A one-dimensional cluster A₃BC with contact forces

The real line holds three bosons A of mass 4, one particle B of mass 1 and a fixed centre C. H = Σpᵢ²/2mᵢ + Σgᵢⱼδ(xᵢ − xⱼ) over ten pairs (ħ = 1), where g(AA) = −1, g(AB) = −1, g(AC) = −1 and g(BC) = −1. Is A₃BC stable, and where is the bottom E of its spectrum?

Decimal bounds, including those on the margin of stability, are rounded outwards (lower ones down, upper ones up). Percentages come from the printed bounds.

A pair of reduced mass μ has the cusp exp(−κ|x|), with κ = −μg: κ(AA) = 1 × 2 = 2, κ(AB) = 1 × 4/5 = 4/5, κ(AC) = 1 × 4 = 4 and κ(BC) = 1 × 1 = 1. So A₂ is bound at −½ × 2 × 1 = −1, AB is bound at −½ × 4/5 × 1 = −2/5, AC is bound at −½ × 4 × 1 = −2 and BC is bound at −½ × 1 × 1 = −1/2.

Share each particle's kinetic energy equally among its attractive pairs (four for A, four for B), which then have reduced masses μ(AA) = 8, μ(AB) = 16/5, μ(AC) = 16 and μ(BC) = 4. That gives E ≥ −Σμg²/2 = −214/5 = −42.8000.

Barta: E is at least the least Hψ/ψ of any positive ψ. The product ψ of the ten cusps cancels every δ, and decays in each gap at the rate a = Σκ of the pairs spanning it. With vᵢ = −∂ᵢ ln ψ/mᵢ, the ten orderings up to reflection have
ordering | a | v | Hψ/ψ = −Σ½mv² | probability, rounded to sum to 1
AAABC | 44/5, 68/5, 72/5, 13 | −11/5, −6/5, −1/5, 7/5, 0 | −681/50 | 0.0377
AAACB | 44/5, 68/5, 72/5, 17/5 | −11/5, −6/5, −1/5, 0, 17/5 | −921/50 | 0.1442
AABAC | 44/5, 68/5, 69/5, 13 | −11/5, −6/5, −1/5, 1/5, 0 | −633/50 | 0.0394
AABCA | 44/5, 68/5, 69/5, 44/5 | −11/5, −6/5, −1/5, 0, 11/5 | −1113/50 | 0.0582
AACAB | 44/5, 68/5, 53/5, 17/5 | −11/5, −6/5, 0, 9/5, 17/5 | −1241/50 | 0.1959
AACBA | 44/5, 68/5, 53/5, 44/5 | −11/5, −6/5, 0, 9/5, 11/5 | −1193/50 | 0.0757
ABAAC | 44/5, 53/5, 69/5, 13 | −11/5, −9/5, −4/5, 1/5, 0 | −633/50 | 0.0505
ABACA | 44/5, 53/5, 69/5, 44/5 | −11/5, −9/5, −4/5, 0, 11/5 | −1113/50 | 0.0746
ACAAB | 44/5, 69/5, 53/5, 17/5 | −11/5, 0, 4/5, 9/5, 17/5 | −1161/50 | 0.1931
BAAAC | 17/5, 53/5, 69/5, 13 | −17/5, −9/5, −4/5, 1/5, 0 | −681/50 | 0.1307
The least value, in AACAB, proves E ≥ −1241/50 = −24.8200. The probabilities go as 1/Πa, and averaging with their unrounded values gives E ≤ −20.1963.

The v need not be a gradient. Squaring ∂ᵢ + mᵢvᵢ proves E ≥ −max Σ½mv² whenever the separation speeds of two neighbours, before and after their exchange, add up to at least −2g: 2 for AA, 2 for AB, 2 for AC and 2 for BC. The centre C keeps v = 0. The optimum rounds to this, with v reversed and negated in mirror images.
ordering | v | Σ½mv²
AAABC | −2.65, −1.65, −0.65, 0.86, 0 | 20.7048
AAACB | −2.46, −1.46, −0.46, 0, 2.86 | 20.8794
AABAC | −2.71, −1.71, −0.77, −0.28, 0 | 20.98965
AABCA | −2.36, −1.36, −0.37, 0, 1.72 | 20.82365
AACAB | −2.1, −1.1, 0, 1.54, 3.11 | 20.81925
AACBA | −2.09, −1.09, 0, 1.63, 2.06 | 20.92805
ABAAC | −2.72, −2.32, −1.26, −0.26, 0 | 20.7984
ABACA | −2.37, −1.92, −0.91, 0, 1.74 | 20.7884
ACAAB | −1.75, 0, 0.9, 1.9, 3.45 | 20.91625
BAAAC | −3.85, −2.25, −1.25, −0.25, 0 | 20.78625
In AACAB, for instance, AA has 2 × 1 = 2, AC has 1.1 + 0.9 = 2 with ACAAB, CA has 1.54 + 0.46 = 2 with AAACB and AB has 1.57 + 0.43 = 2 with AACBA. Hence E ≥ −20.98965.

For an upper bound, let the rate in a gap depend freely on the two groups that it separates: a = 8.5 for A–A₂BC, 3.2 for B–A₃C, 15.4 for C–A₃B, 13.8 for A₂–ABC, 10.4 for AB–A₂C, 14.4 for AC–A₂B and 16 for BC–A₃.
ordering | probability | v | Σ½mv² | contacts Σga
AAABC | 0.0292 | −2.125, −1.325, −0.55, 0.6, 0 | 13.33 | −8.5 − 13.8 − 16 − 15.4 = −53.7
AAACB | 0.1404 | −2.125, −1.325, −0.55, 0, 3.2 | 18.27 | −8.5 − 13.8 − 16 − 3.2 = −41.5
AABAC | 0.0324 | −2.125, −1.325, −0.6, −0.25, 0 | 12.85 | −8.5 − 13.8 − 14.4 − 15.4 = −52.1
AABCA | 0.0587 | −2.125, −1.325, −0.6, 0, 2.125 | 21.75 | −8.5 − 13.8 − 14.4 − 8.5 = −45.2
AACAB | 0.2159 | −2.125, −1.325, 0, 1.8, 3.2 | 24.14 | −8.5 − 13.8 − 10.4 − 3.2 = −35.9
AACBA | 0.0813 | −2.125, −1.325, 0, 1.9, 2.125 | 23.38 | −8.5 − 13.8 − 10.4 − 8.5 = −41.2
ABAAC | 0.0430 | −2.125, −1.9, −1, −0.25, 0 | 12.96 | −8.5 − 10.4 − 14.4 − 15.4 = −48.7
ABACA | 0.0779 | −2.125, −1.9, −1, 0, 2.125 | 21.87 | −8.5 − 10.4 − 14.4 − 8.5 = −41.8
ACAAB | 0.2070 | −2.125, 0, 1, 1.8, 3.2 | 22.63 | −8.5 − 14.4 − 10.4 − 3.2 = −36.5
BAAAC | 0.1142 | −3.2, −1.8, −1, −0.25, 0 | 13.73 | −3.2 − 10.4 − 14.4 − 15.4 = −43.4
The unrounded entries give E ≤ −20.4249, and sums of 3, 8 and 24 such functions, with identical particles told apart and then symmetrized, give −20.4469, −20.5501 and −20.6239 (4.0 s).

Against E ≤ −20.6239, relative gaps are 108% for shared kinetic energy, 20% for Barta and 1.1% for the unrounded v, whose bound is −20.8551 (0.15 s). Uncertified, the optimum's multipliers (and the trial state) give probability 0.253 (0.230) to AACAB, 0.222 (0.214) to ACAAB and 0.134 (0.137) to AAACB, the trial state's three likeliest orderings, while ⟨δ⟩ is 4.41 (4.31) for AA, 2.38 (2.34) for AB, 6.23 (6.16) for AC and 2.65 (2.62) for BC.

The same bound on the fragments gives thresholds of at least −15.2990 for B + A₃C, at least −10.0830 for A + A₂BC, at least −7.1600 for AB + A₂C, at least −6.8133 for C + A₃B, at least −4.6358 for A₂ + ABC, −9/2 for BC + A₃ and at least −4.3385 for AC + A₂B. So A₃BC is stable, by at least 5.3249, or about 26% of |E|.